The spin of six strongly repelling electrons on a seven-site cluster with nine bonds

The seven sites have one orbital each, and the nine bonds are 1–2–3–4–5, 1–5, 1–6, 1–7, 3–7 and 4–6. The Hamiltonian is H = −t Σ hᵢⱼ + U Σ nᵢ↑nᵢ↓, where hᵢⱼ = Σσ (c†ᵢσ cⱼσ + h.c.) hops along a bond. Here t = −1, so energies are in units of |t|.

This finite Hubbard model holds six electrons, and E(S) is its lowest energy with total spin S. Which spin does the ground state have at large U, and from which U on can that be proved?

Each U that suffices for the proof is rounded up, as are bounds marked ≤, and any U up to which a trial state wins is rounded down. Ratios and percentages come from the printed numbers.

The one-electron levels are −2.3234, −2, 0 (twice), 0.6421, 1 and 2.6813. The fully polarized state fills the lowest six, for an energy of −2.6813 at any U. There is one hole, and the product of the matrix elements −t is positive around every loop, so Nagaoka's theorem puts that state among the lowest at U = ∞. Let T be the hopping, P project on states with no doubly occupied site, and Q = 1 − P. At U = ∞ only PTP is left.

S | multiplets in P | in Q | lowest of T | lowest of PTP
0 | 35 | 455 | −8.6468 | −2.5414
1 | 63 | 525 | −8.6468 | −2.5633
2 | 35 | 105 | −6.0047 | −2.6112
3 | 7 | 0 | −2.6813 | −2.6813

The septet wins at U = ∞, and since that state feels no repulsion, its energy E* ≈ −2.6813 is an upper bound at every U. For another spin, let γ be the height of PTP above E*, and κ the depth of T below E*, so that Q(H − E*)Q ≥ U − κ. With B = QTP, the Schur complement shows that this spin lies above E* once U > κ + ‖B(PTP − E*)⁻¹B†‖, and more crudely once U > κ + ‖B‖²/γ. For S = 0 the crude value is about 5.9655 + 21.29/0.1399. Keeping all of QHQ gives the exact U at which the spin passes E*. Each value is rounded up and verified (0.3 s in all), and covers every larger U.

S | κ | γ | ‖B‖² | U that suffices: crude | with the resolvent | with all of QHQ
0 | 5.9655 | 0.1399 | 21.29 | 159 | 101 | 94.2
1 | 5.9655 | 0.1180 | 19.94 | 175 | 90.7 | 84.6
2 | 3.3234 | 0.0701 | 12.56 | 183 | 55 | 51

So the ground state is a septet for every U ≥ 94.2. The crude test asks for 1.94 times that, and the resolvent for 1.07 times. The limit is set by S = 0, although S = 2 comes closer at U = ∞. Trial states show where full polarization fails. Moving the top electron to the lowest orbital with its spin reversed gains 3.3234, and costs U times the double occupancy Σ⟨nᵢ↑⟩⟨nᵢ↓⟩ = 0.754×0.386 + 4×0.723×0.130 + 2×0.677×0.047 ≈ 0.731. A Gutzwiller factor g on the doubly occupied amplitudes trades one for the other.

g | ⟨T⟩ − E* ≤ | double occupancy ≤ | beats E* for U <
1 | −3.3234 | 0.73067 | 4.54
0.7 | −3.1639 | 0.57069 | 5.54
0.5 | −2.7084 | 0.40413 | 6.70
0.3 | −1.6976 | 0.19625 | 8.65
0.2 | −0.9401 | 0.09790 | 9.60
0.1 | −0.0681 | 0.02642 | 2.57
0.05 | 0.3770 | 0.00674 | never

The best state with one reversed spin beats E* up to U = 50.9, and one with S = 0 up to 94.1. The threshold for full polarization therefore lies between 94.1 and 94.2. The table's best Gutzwiller state gets to 10% of the latter. Uncertified values of E(S) − E*, for the spins that depend on U, are:

U | S = 0 | S = 1 | S = 2
2 | −4.207 | −4.207 | −2.073
5 | −2.582 | −2.594 | −1.038
10 | −1.367 | −1.376 | −0.453
20 | −0.599 | −0.584 | −0.135
50 | −0.135 | −0.106 | −0.001
100 | 0.009 | 0.021 | 0.035
200 | 0.076 | 0.073 | 0.053

Other electron numbers N < 7 go the same way.

N | E* | other S | κ | γ | ‖B‖² | U with the resolvent | with all of QHQ
2 | −4.3234 (S = 1) | 0 | 0.3234 | 0.5428 | 11.29 | 6.75 | 2.1
3 | −5.0766 (S = 1/2) | 3/2 | −0.7532 | 0.7532 | 0.00 | 0 | 0
4 | −5.2257 (S = 0) | 1 | 1.4211 | 0.3332 | 12.90 | 19.4 | 14.9
4 | the same | 2 | −0.9023 | 0.9023 | 0.00 | 0 | 0
5 | −4.1177 (S = 1/2) | 3/2 | 2.5291 | 0.0605 | 12.80 | 93.2 | 89
5 | the same | 5/2 | −0.4364 | 0.4364 | 0.00 | 0 | 0